Size consistency of a 2-RDM bound: one C–N σ bond and one N–H σ bond of oxamide with the three bonds at N5 in one plane, far from the π and unpaired electrons of the triplet [CH]C=O with its C1–C2 bond stretched to 1.80 Å

A. Oxamide (C₂H₄N₂O₂, SMILES NC(=O)C(N)=O, with its heavy atoms numbered from the left), with the three bonds at N5 in one plane. Bond lengths in Å: C4–N5 1.34; N5–H10 1.01. We keep 4 electrons in 4 localized RHF/6-31G orbitals, and freeze the other 42. Filled in the mean field: 1 = σ(C4–N5), 2 = σ(N5–H10). Empty: 3 = σ*(N5–H10), 4 = σ*(C4–N5).

B. The triplet C₂H₂O (SMILES [CH]C=O, with its heavy atoms numbered from the left), with its C1–C2 bond stretched from 1.38 to 1.80 Å. Bond lengths in Å: C2–O 1.21. We keep 4 electrons in 4 localized ROHF/cc-pVDZ orbitals of the triplet, and freeze the other 18. Filled in the mean field: 5 = π(C2–O). Half filled: 6 = sp(C1), 7 = p(C1). Empty: 8 = π*(C2–O).

H = Σ h_pq E_pq + ½ Σ (pq|rs)(E_pq E_rs − δ_qr E_ps), where E_pq = a_p†a_q + b_p†b_q, and a and b annihilate up and down electrons. Our bounds are for this finite model, defined by these rounded integrals, with h_pq = h_qp, (pq|rs) = (qp|rs) = (rs|pq) and all others zero. All energies are in millihartree.
h11 = −2772, h22 = −2588, h33 = −1480, h44 = −1435, h55 = −1553, h66 = −1362, h77 = −1308, h88 = −1180, h12 = −208, h13 = −34, h14 = 259, h23 = −283, h24 = 51, h34 = 30, h57 = −6, h58 = 28, h78 = −30
(11|11) = 798, (11|22) = 486, (11|33) = 445, (11|44) = 711, (22|22) = 771, (22|33) = 681, (22|44) = 468, (33|33) = 673, (33|44) = 429, (44|44) = 693, (55|55) = 584, (55|66) = 211, (55|77) = 219, (55|88) = 518, (66|66) = 589, (66|77) = 492, (66|88) = 253, (77|77) = 539, (77|88) = 263, (88|88) = 548
(12|12) = 22, (13|13) = 20, (14|14) = 166, (23|23) = 168, (24|24) = 23, (34|34) = 19, (56|56) = 1, (57|57) = 10, (58|58) = 150, (67|67) = 40, (68|68) = 4, (78|78) = 22
(11|12) = 13, (11|13) = −10, (11|14) = −43, (11|23) = 122, (11|24) = −35, (11|34) = 6, (22|12) = 30, (22|13) = 28, (22|14) = −116, (22|23) = 57, (22|24) = 3, (22|34) = 3, (33|12) = 17, (33|13) = 22, (33|14) = −106, (33|23) = −4, (33|24) = 6, (33|34) = 4, (44|12) = 6, (44|13) = −10, (44|14) = −14, (44|23) = 119, (44|24) = −27, (44|34) = 10, (55|57) = −41, (55|58) = −89, (55|78) = 54, (66|57) = 22, (66|58) = 29, (66|78) = −55, (77|57) = 25, (77|58) = 28, (77|78) = −60, (88|57) = −17, (88|58) = 11, (88|78) = 45
(12|13) = 18, (12|14) = −16, (12|23) = 12, (12|24) = −17, (12|34) = −15, (13|14) = −2, (13|23) = −6, (13|24) = −13, (13|34) = −16, (14|23) = −53, (14|24) = −10, (14|34) = −10, (23|24) = −3, (23|34) = 11, (24|34) = 17, (56|67) = 2, (56|68) = 1, (57|58) = 31, (57|78) = −9, (58|78) = −12, (67|68) = −9

A and B are so far apart that they don't interact, but we treat them as one system, so N = 8. Does the error of a lower bound add over the two, and how cheaply can we bound the energy E of the lowest triplet to within 0.15, using no density matrix that covers a whole molecule? The variational 2-RDM (two-electron reduced density matrix) lower bound, or bootstrap, is a semidefinite program. Its unknowns are the one- and two-body moments (expectation values), and it minimizes ⟨H⟩ under conditions that the true state meets. The moments that it finds, the minimizer, need not be those of any state. They can be taken real, and averaged over spin rotations, the changes of orbitals' signs that leave H unchanged and a common phase of A's orbitals. For an open shell, averaging over rotations makes the program smaller but the bound weaker. We start with the sum rules ⟨N⟩ = 8, ⟨E_pq N⟩ = 8⟨E_pq⟩ and ⟨S²⟩ = 2, and with ⟨O†O⟩ ≥ 0 for every O that removes two electrons (the P condition), adds two (Q) or moves one (G). At each step we try further conditions, going on to larger ones, up to a limit, if none gains much. We shortlist them by their results, and from that list keep the cheapest that meets the target, or else the cheapest that gains at least half as much as the best.

For orbital 1, say, α1 = a1†a1, β1 = b1†b1, α1′ = 1 − α1, n1 = E11, m1 = 2 − n1, q1 = n1 − 1, S1 is its spin, and s1 and d1 project on single and double occupation. A configuration lists the number of electrons in each orbital. The upper bound comes from a trial state, here the lowest triplet eigenvector, at −11200.545. Its main configurations, with their weights rounded down, are 22002110 94.8%, 22000112 3.1%, 20202110 0.69%, 02022110 0.41%, 22001111 0.34%, 22000121 0.24%. Numbers are computed in floating point unless they are called proved. Proved bounds are rounded outwards. Unproved energies and gains can be off by 1 in their last digit, as we round them so that they add up. Working uses the printed numbers, an expectation value given without working uses the unrounded moments, and a 0 may be a small number rounded.

The best way to share the electrons is A with 4 electrons and spin 0, at −7280.1504, and B with 4 electrons and spin 1, at −3920.3943. On each alone, P, Q and G leave gaps of 0.633 and 0.665, which add up to 1.298. H has no terms that link A and B, so equally good minimizers can differ in the moments that do, and a difference or violation there may cost no energy.

Step 1. P, Q and G give −11202.148, which leaves a gap of 1.603. We show a few of the moments, rounded, in units of 10⁻⁴. We mostly pick ones that differ a lot from the trial state's, or that a test below depends on.
moment | meaning | trial state | minimizer
d8 | π*(C2–O) of B doubly occupied | 319 | 345
n3n4 | electrons in σ*(N5–H10) of A times electrons in σ*(C4–N5) of A | 13 | 58
S5·S7 | spin correlation of π(C2–O) of B and p(C1) of B | 8 | −83
S6·S8 | spin correlation of sp(C1) of B and π*(C2–O) of B | 4 | 104
S7·S8 | spin correlation of p(C1) of B and π*(C2–O) of B | −21 | −224
E87 | an electron from p(C1) of B to π*(C2–O) of B | −7 | 115
E41² | a pair from σ(C4–N5) of A to σ*(C4–N5) of A | −1316 | −1352
Against the trial state, the minimizer changes the terms of H that move no electrons by +3.95. Among the others, it saves most on moving an electron from p(C1) of B to π*(C2–O) of B (−2.56).

From the trial state to the minimizer, A's mean number of electrons goes 4.0000 → 3.9999, its variance 0.0000 → 0.0004 and its squared spin 0.0000 → 0.0002. A's energy changes by −0.692, and B's by −0.911.

At each step we separately build a bound on each molecule's own energy, and may reserve a numbered test for one of them, even if other kinds of test promise more. To find the other numbered tests, we scan thousands of simple inequalities at the minimizer, and pick a few that it breaks, favouring short ones with a large estimated gain.

(1) An odd number of electrons in p(C1) of B leaves a net spin. With Y = q7 and T = S7 + 2 S8, Y + 2Tz is odd, so its square is at least 1, and averaging over rotations gives 3Y² + 4T² ≥ 3.
⟨Y²⟩ = ⟨1 − s7⟩ = 10000 − 9928 = 72
⟨T²⟩ = ⟨¾ s7 + 3 s8 + 4 S7·S8⟩ = ¾(9928) + 3(38) + 4(−224) = 6664
⟨3Y² + 4T² − 3⟩ = 3(72) + 4(6664) − 30000 = −3128, which is impossible. The trial state gives 404.

(2) Let T = S5 + S7 + S8, the spin of π(C2–O) of B, p(C1) of B and π*(C2–O) of B, and X = s7 − s5 − s8. If just 7 is singly occupied, X = 1 and a spin is left over, so T² ≥ ¾. Otherwise X ≤ 0. So T² ≥ ¾X.
⟨T² − ¾X⟩ = ⟨(3/2) s5 + (3/2) s8 + 2 S5·S7 + 2 S5·S8 + 2 S7·S8⟩ = (3/2)(41) + (3/2)(38) + 2(−83) + 2(−12) + 2(−224) = −519.5, which is impossible. The trial state gives 103. Mixing in 519.5/622.5 ≈ 83% of the trial state would repair it, so alone it can close at most that much of the gap.

(3) Let F be the part of H on molecule A.
Diagonalizing it for each number of electrons and spin that can occur there, and rounding down to eighths, shows that F is at least: (0, 0) 0, (1, ½) −2970.5, (2, 0) −5172.25, (2, 1) −4942.375, (3, ½) −6516.25, (3, 3/2) −5457.75, (4, 0) −7280.25, (4, 1) −6546.75, (4, 2) −5473, (5, ½) −6711.5, (5, 3/2) −5890.875, (6, 0) −5568.625, (6, 1) −5548.75, (7, ½) −3894.625, (8, 0) −1571.
With X = n1 + n2 + n3 + n4 − 4 and T = S1 + S2 + S3 + S4, it follows that F ≥ L = −7280.375 − 152 X + 358 X² + 301 T². This is a subsystem constraint.
As plain numbers, the minimizer has ⟨F⟩ = −7280.84, ⟨X⟩ = −0.0001, ⟨X²⟩ = 0.0004 and ⟨T²⟩ = 0.0002, so ⟨F − L⟩ = −7280.84 + 7280.375 + 152(−0.0001) − 358(0.0004) − 301(0.0002) ≈ −0.68, which is impossible. The trial state gives 0.22. So alone it can close at most 0.68/0.9 ≈ 76% of the gap.

Erdahl's T1 condition is ⟨O†O + OO†⟩ ≥ 0 for any sum O of products of three annihilators. The three-body terms cancel. T2 is like T1, but for products of a creator followed by two annihilators. T2′ extends T2 by letting each of its two squares add its own single annihilators, on any of the same orbitals, to O. Braces limit O to some orbitals. Three sets in braces give the orbitals for each of O's three factors. We can ask that a few orbitals have a positive reduced density matrix, with only the electron numbers and spins that the other orbitals can complete. Its higher moments are new unknowns, shared with any other condition on those orbitals. A triangle inequality says that the probabilities of an occupation pattern on three spin orbitals and of its opposite have a nonnegative sum.
A condition's cost is its number of Lagrange multipliers: one for an equation or inequality, and r(r + 1)/2 for each spin block with r rows, which makes 6304 for P, Q and G. Its least eigenvalue is that of its matrix at the current minimizer, in the moments' units, with a row for each distinct product of operators. Its gain is the rise in the bound when we add it and solve again. A density matrix has a row for each allowed state. Higher moments are chosen to make the least eigenvalue as large as possible, even where kept conditions share them.
We usually include T1 or T2 on one whole molecule, drawn at random. To search for good orbitals for another condition, we estimate the gains of many choices, solve with up to three of the most promising, and list the best. Other candidates may just take the orbitals of a numbered test. In all we solve with 14 conditions, and list 11.
condition | cost | least eigenvalue | gain
(2) alone | 1 | – | 0.216
(3) alone | 1 | – | 0.545
(1) alone | 1 | – | 0.277
(1) for every choice of orbitals | 56 | – | 0.316
density matrix of {5,7,8} | 105 | −9.0 | 0.679
T2 on {5,6,8}†{8}{5,7,8} | 141 | −131 | 0.440
T1 on {4,5,7,8} | 220 | −102 | 0.682
T1 on {1,2,3,4} | 220 | −10 | 0.688
T2′ on {5,7,8} | 606 | −133 | 0.679
T2′ on {5,6,8}†{5,7,8}{5,7,8} | 675 | −140 | 0.734
all triangle inequalities | 1120 | −131 | 0.655
We keep (3) alone, and the gap falls to 1.058.

Step 2.
moment | meaning | trial state | minimizer
d8 | π*(C2–O) of B doubly occupied | 319 | 346
S5·S6 | spin correlation of π(C2–O) of B and sp(C1) of B | 9 | 145
S7·S8 | spin correlation of p(C1) of B and π*(C2–O) of B | −21 | −225
E87 | an electron from p(C1) of B to π*(C2–O) of B | −7 | 122
E87n8 | an electron from p(C1) of B to π*(C2–O) of B, times electrons in π*(C2–O) of B | 102 | −2

A's mean number of electrons goes 4.0000 → 3.9983, its variance 0.0000 → 0.0002 and its squared spin 0.0000 → 0.0000. A's energy changes by +0.108, and B's by −1.166.

(4) This tests the amplitude for moving an electron from p(C1) of B to π*(C2–O) of B with the T2 operators u = b7†a5a8 and v = b8†a5a8, writing (u,v) for ⟨u†v + vu†⟩.
(u,u) = ⟨α5β7′α8 + α5′β7α8′⟩ = ⟨¼ m5 + ¼ n8 + ¼ m5q7 − ¼ m5n8 − ¼ q7n8 + ⅓ S5·S7 + ⅓ S5·S8 + ⅓ S7·S8⟩ = ¼(752) + ¼(730) + ¼(−74) − ¼(1405) − ¼(−136) + ⅓(−79) + ⅓(−11) + ⅓(−225) ≈ −70, which is already impossible
(v,v) = ⟨α5α8β8′ + α5′α8′β8⟩ = ⟨½ n8 − d8 + ⅔ S5·S8⟩ = ½(730) − 346 + ⅔(−11) ≈ 11.7
(u,v) = ⟨b8†b7α5′ − b8†b7α8⟩ = ⟨−½ E87n8 + ⅓ E87m5 − ⅙ E85E57⟩ = −½(−2) + ⅓(241) − ⅙(119) = 61.5
For O = u − v, (O,O) = −70 + 11.7 − 2(61.5) ≈ −181, which is impossible. The trial state gives 38. So alone it can close at most 181/219 ≈ 83% of the gap.

(5) An odd number of electrons in p(C1) of B leaves a net spin. With Y = 2 q6 − q7 and T = S7 + 2 S8, Y + 2Tz is odd, so 3Y² + 4T² ≥ 3.
⟨Y²⟩ = ⟨5 − 4 s6 − s7 − 4 q6q7⟩ = 50000 − 4(9989) − 9933 − 4(1) = 107
⟨T²⟩ = ⟨¾ s7 + 3 s8 + 4 S7·S8⟩ = ¾(9933) + 3(38) + 4(−225) ≈ 6664
⟨3Y² + 4T² − 3⟩ = 3(107) + 4(6664) − 30000 = −3023, which is impossible. The trial state gives 404.

(6) The spin of sp(C1) of B can couple to π(C2–O) of B only while that holds one electron, and S5·S6 is −¾ in a singlet and ¼ in a triplet. So S5·S6 ≤ ¼ s5.
⟨¼ s5 − S5·S6⟩ = ¼(43) − 145 ≈ −134, which is impossible. The trial state gives 2.

We solve with 15 conditions, and list 11.
condition | cost | least eigenvalue | gain
(6) alone | 1 | – | 0.062
(4) alone | 1 | – | 0.385
density matrix of {6,7,8} | 105 | −16 | 0.531
density matrix of {5,7,8} | 105 | −9.0 | 0.703
T1 on {5,6,7,8} | 220 | −152 | 0.819
T2′ on {5,8}†{5,7}{5,8} | 231 | −132 | 0.618
T2 on {5,6,8}†{5,7}{5,8} | 276 | −150 | 0.608
T2′ on {5,7,8} | 606 | −133 | 0.703
T2′ on {5,6,8}†{5,7,8}{5,7,8} | 675 | −151 | 0.748
all triangle inequalities | 1120 | −131 | 0.510
T2 on {1,2,3,4} | 2380 | −12 | 0.247
We keep the density matrix of {5,7,8}, and the gap falls to 0.355.

Step 3.
moment | meaning | trial state | minimizer
q6 | excess electrons in sp(C1) of B | 0 | 1
n3m5 | electrons in σ*(N5–H10) of A times holes in π(C2–O) of B | 12 | 190
n3n8 | electrons in σ*(N5–H10) of A times electrons in π*(C2–O) of B | 11 | 193
q6n8 | excess electrons in sp(C1) of B times electrons in π*(C2–O) of B | 0 | −35
E32² | a pair from σ(N5–H10) of A to σ*(N5–H10) of A | −1693 | −1809

A's mean number of electrons goes 4.0000 → 3.9999, its variance 0.0000 → 0.0001 and its squared spin 0.0000 → 0.0000. A's energy changes by −0.163, and B's by −0.192.

(7) An orbital that is empty or doubly occupied acts as a spin ½ (Anderson's pseudospin), which adding a pair flips. W = ¼[(n6 − 1)(n8 − 1) − (E68² + E86²)] is a product of the pseudospins of sp(C1) of B and π*(C2–O) of B. It is ¼ or −¾ if neither is singly occupied, and otherwise 0. So W ≥ −¾(1 − s6).
⟨¾(1 − s6) + W⟩ = ⟨¾ − ¼ q6 − ¾ s6 + ¼ q6n8 − ½ E86²⟩ = 7500 − ¼(1) − ¾(9999) + ¼(−35) − ½(0) = −8.25, which is impossible. The trial state gives 0.

We solve with 10 conditions, and list 7.
condition | cost | least eigenvalue | gain
T2 on {5}†{6}{6} | 1 | −17 | 0.052
T2′ on {5}†{6}{6} | 15 | −17 | 0.052
density matrix of {6,8} | 15 | −10 | 0.060
(7) for every choice of orbitals | 56 | – | 0.047
density matrix of {5,6,8} | 105 | −3.3 | 0.068
T1 on {5,6,7,8} | 220 | −28 | 0.124
T2′ on {5,6,7} | 606 | −17 | 0.061
We keep the density matrix of {5,6,8}, and the gap falls to 0.287.

Step 4.
moment | meaning | trial state | minimizer
d4 | σ*(C4–N5) of A doubly occupied | 46 | 55
m2n3 | holes in σ(N5–H10) of A times electrons in σ*(N5–H10) of A | 304 | 349
m2n8 | holes in σ(N5–H10) of A times electrons in π*(C2–O) of B | 11 | 168
n3n8 | electrons in σ*(N5–H10) of A times electrons in π*(C2–O) of B | 11 | 168
E32² | a pair from σ(N5–H10) of A to σ*(N5–H10) of A | −1693 | −1805
Against the trial state, the minimizer changes the terms of H that move no electrons by +4.477. Among the others, it saves most on moving a pair from σ(N5–H10) of A to σ*(N5–H10) of A (−1.879), then a pair from σ(C4–N5) of A to σ*(C4–N5) of A (−1.876), then two electrons from σ(C4–N5) of A and σ(N5–H10) of A to σ*(N5–H10) of A and σ*(C4–N5) of A (−0.809).

A's mean number of electrons goes 4.0000 → 4.0000, its variance 0.0000 → 0.0000 and its squared spin 0.0000 → 0.0000. A's energy changes by −0.228, and B's by −0.059.

(8) This tests the amplitude for moving two electrons from σ(C4–N5) of A and σ*(N5–H10) of A to σ(N5–H10) of A and σ*(C4–N5) of A with the T1 operators u = a1b3a4, v = a2a3b3 and w = a2a4b4.
(u,u) = ⟨α1β3α4 + α1′β3′α4′⟩ = ⟨½ m1 − ¼ m1n3 − ¼ m1n4 + ¼ n3n4 − ⅓ S1·S3 + ⅓ S1·S4 − ⅓ S3·S4⟩ = ½(120) − ¼(48) − ¼(224) + ¼(44) − ⅓(6) + ⅓(−8) − ⅓(−7) ≈ 0.7
(v,v) = ⟨α2α3β3 + α2′α3′β3′⟩ = ⟨½ m2 + d3 − ½ m2n3⟩ = ½(182) + 85 − ½(349) = 1.5
(w,w) = ⟨α2α4β4 + α2′α4′β4′⟩ = ⟨½ m2 + d4 − ½ m2n4⟩ = ½(182) + 55 − ½(49) = 121.5
(u,v) = ⟨−a1†a4†a3a2⟩ = ⟨−⅙ E12E43 + ⅙ E42E13⟩ = −⅙(9) + ⅙(7) ≈ −0.3
(u,w) = ⟨−a2†b4†b3a1⟩ = ⟨−⅓ E21E43 − ⅙ E41E23⟩ = −⅓(104) − ⅙(−111) ≈ −16.2
(v,w) = ⟨a4†b4†b3a3⟩ = ⟨½ E43²⟩ = ½(36) = 18
For O = 4u − 3v + w, (O,O) = 16(0.7) + 9(1.5) + 121.5 − 24(−0.3) + 8(−16.2) − 6(18) ≈ −84, which is impossible. The trial state gives 15.8. So alone it can close at most 84/99.8 ≈ 84% of the gap.

(9) The spin of σ*(C4–N5) of A can't pair fully with σ(C4–N5) of A and σ*(N5–H10) of A at once. They have spin j ≤ 1, and its product with a spin ½ is at least −(j + 1)/2. So S4·(S1 + S3) ≥ −s4.
⟨s4 + S1·S4 + S3·S4⟩ = 11 + (−8) + (−7) = −4, which is impossible. The trial state gives 0.3.

We solve with 10 conditions, and list 7.
condition | cost | least eigenvalue | gain
(8) alone | 1 | – | 0.000
(9) alone | 1 | – | 0.000
T2′ on {2,4} | 81 | −7.2 | 0.000
T2 on {1,2}†{1,2}{3,4} | 172 | −7.3 | 0.000
T1 on {5,6,7,8} | 220 | −10 | 0.060
T1 on {1,2,3,4} | 220 | −5.8 | 0.197
T2′ on {3,4}†{4}{1,2,3} | 231 | −6.0 | 0.000
We keep T1 on {1,2,3,4}, and the gap falls to 0.090.

In place of our additions, the density matrices of {1,2,3,4} and {5,6,7,8} would treat each molecule exactly, cost 1886 and leave 0.000. Since H conserves A's number of electrons, we could also fix it with further sum rules, and take the least of the bounds for all possible numbers. For those nearest the trial state's, P, Q and G alone then give −10334.456 for 3, −11201.907 for 4 and −10224.148 for 5.

Our four additions cost 431, and meet the target. Leaving out each addition in turn would lose 0.000, 0.631, 0.125 and 0.197. So (3), the costliest that the target can spare, could now be dropped, which would save 1 and leave a gap of 0.090. For comparison, P, Q and G would leave 0.040 with all of T1 at a cost of 15792, or 0.000 with all of T2′ at a cost of 164856.

For the member of the multiplet with Sz = S, which S₊ annihilates, instead of the average over rotations, P, Q and G alone would cost 18200 and leave an energy gap of 0.727.

For the conditions that we kept, the Lagrange multipliers write H as a constant plus terms with nonnegative expectation values (a sum-of-squares certificate, too long to print). Rounding them and the trial state, checking in exact arithmetic and rounding the result outwards proves −11200.635 ≤ E ≤ −11200.544.
Evaluating the certificate in the trial state shows where the remaining gap is, rounded so as to add up: 0.023 in P, 0.012 in Q, 0.050 in G, 0.004 in the density matrix of {5,7,8} and 0.001 in the density matrix of {5,6,8}. The other conditions have under 0.001 each.